Closed-form bounds for coronene in the Hubbard model

The molecule is C₂₄H₁₂, with the SMILES c1cc2ccc3ccc4ccc5ccc6ccc1c1c2c3c4c5c61. Its 24 carbons, numbered in that order, have one π orbital each, and the 30 bonds are 1–2–…–24, 1–18, 3–20, 6–21, 9–22, 12–23, 15–24 and 19–24. The Hamiltonian is H = −t Σ hᵢⱼ + U Σ nᵢ↑nᵢ↓, where hᵢⱼ = Σσ (c†ᵢσ cⱼσ + h.c.) hops along a bond. Here t = 1 and U = 12, so energies are in units of t.

We bracket E₀, the lowest energy of this finite lattice model with 24 π electrons, from the bond graph and its spectrum. Working figures are rounded, while bounds come from interval arithmetic.

Bounds are rounded outwards (lower ones down, upper ones up), and working figures to the nearest. Gaps and percentages come from the printed bounds.

The graph is bipartite, with the 12 atoms 1, 3, 5, 7, 9, 11, 13, 15, 17, 19, 21 and 23 on one sublattice and 12 on the other, so by Lieb's theorem the ground state has spin 0. Its adjacency matrix A has no zero eigenvalues, and the eigenvalues are ±x, where y = x² solves y¹² − 30y¹¹ + 387y¹⁰ − … + 400 = 0. So x = 2.6751, 2.2143 (twice), 1.6751 (twice), 1.5392, 1.2143, 1 (three times) and 0.5392 (twice). Dropping the repulsion gives E₀ ≥ −2Σx ≥ −34.572.

At half filling the repulsion equals 6Σ(nᵢ − 1)². Give each atom all of its repulsion and half of each hop. Its d neighbours act as one orbital with hopping √d/2, so that star's lowest energy is 3 − √(9 + d). With 12 of degree 2 and 12 of degree 3, E₀ ≥ −12×0.3167 − 12×0.4642 = −9.3708.

Langer and Mattis's bound splits H − 72 by spin, into two copies of Tσ + 3Σsᵢ(nᵢσ − ½), where Tσ is one spin's hopping and sᵢ = 2nᵢ,−σ − 1 = ±1 is conserved. With s the diagonal matrix of those signs, each is at least −½tr√(A² + 9 − 3(As + sA)). Changing sign on one sublattice reverses only the last term, so by concavity it can be dropped:
E₀ ≥ 72 − tr√(A² + 9) ≈ 72 − 2(4.0195 + 2×3.7287 + 2×3.4360 + 3.3718 + 3.2364 + 3×3.1623 + 2×3.0481) = −9.0804, and the certified bound is E₀ ≥ −9.081.

For upper bounds, let the two spins fill the negative levels of −A with opposite staggered potentials ±Δ. At Δ = 5.8, with ω = √(x² + Δ²), each eigenvalue ±x contributes −x²/ω to the hopping energy and Δ/ω to the total staggered moment.

x | eigenvalues | ω | x²/ω | Δ/ω
2.6751 | 2 | 6.3872 | 1.1204 | 0.9081
2.2143 | 4 | 6.2083 | 0.7898 | 0.9342
1.6751 | 4 | 6.0370 | 0.4648 | 0.9607
1.5392 | 2 | 6.0008 | 0.3948 | 0.9665
1.2143 | 2 | 5.9258 | 0.2488 | 0.9788
1.0000 | 6 | 5.8856 | 0.1699 | 0.9855
0.5392 | 4 | 5.8250 | 0.0499 | 0.9957

The hopping energy is −9.7654, and the moment per atom is m = 0.96593. Each atom's double occupancy is (1 − mᵢ²)/4, and uneven moments only lower the total, so this spin-density wave's repulsion is at most 72(1 − m²) ≈ 4.8225, and E₀ ≤ −4.942. A self-consistent unrestricted determinant reaches −4.945.

A product of singlets puts the six-electron ground state on the hexagons {1, 2, 3, 18, 19, 20}, {6, 7, 8, 9, 21, 22} and {12, 13, 14, 15, 23, 24} (at most −1.3998 each) and the two-electron one on 4–5, 10–11 and 16–17 (6 − √40 = −0.3246 each). The other nine bonds average to zero, so E₀ ≤ −5.173.

With the product of singlets, −9.081 ≤ E₀ ≤ −5.173, a gap of 76% of that state's binding energy from separate atoms. Redoing the closed-form constructions at other U, with Δ retuned (to 0, the free determinant, for U ≤ 2), gives:

U | E₀ ≥ | ≤ spin-density wave | ≤ product of singlets | gap to the best of these
0.5 | −31.738 | −31.571 | −27.122 | 0.53%
1 | −29.223 | −28.571 | −24.487 | 2.3%
2 | −25.029 | −22.571 | −19.936 | 11%
4 | −19.081 | −13.685 | −13.491 | 39%
8 | −12.480 | −7.311 | −7.560 | 65%
16 | −7.075 | −3.725 | −3.919 | 81%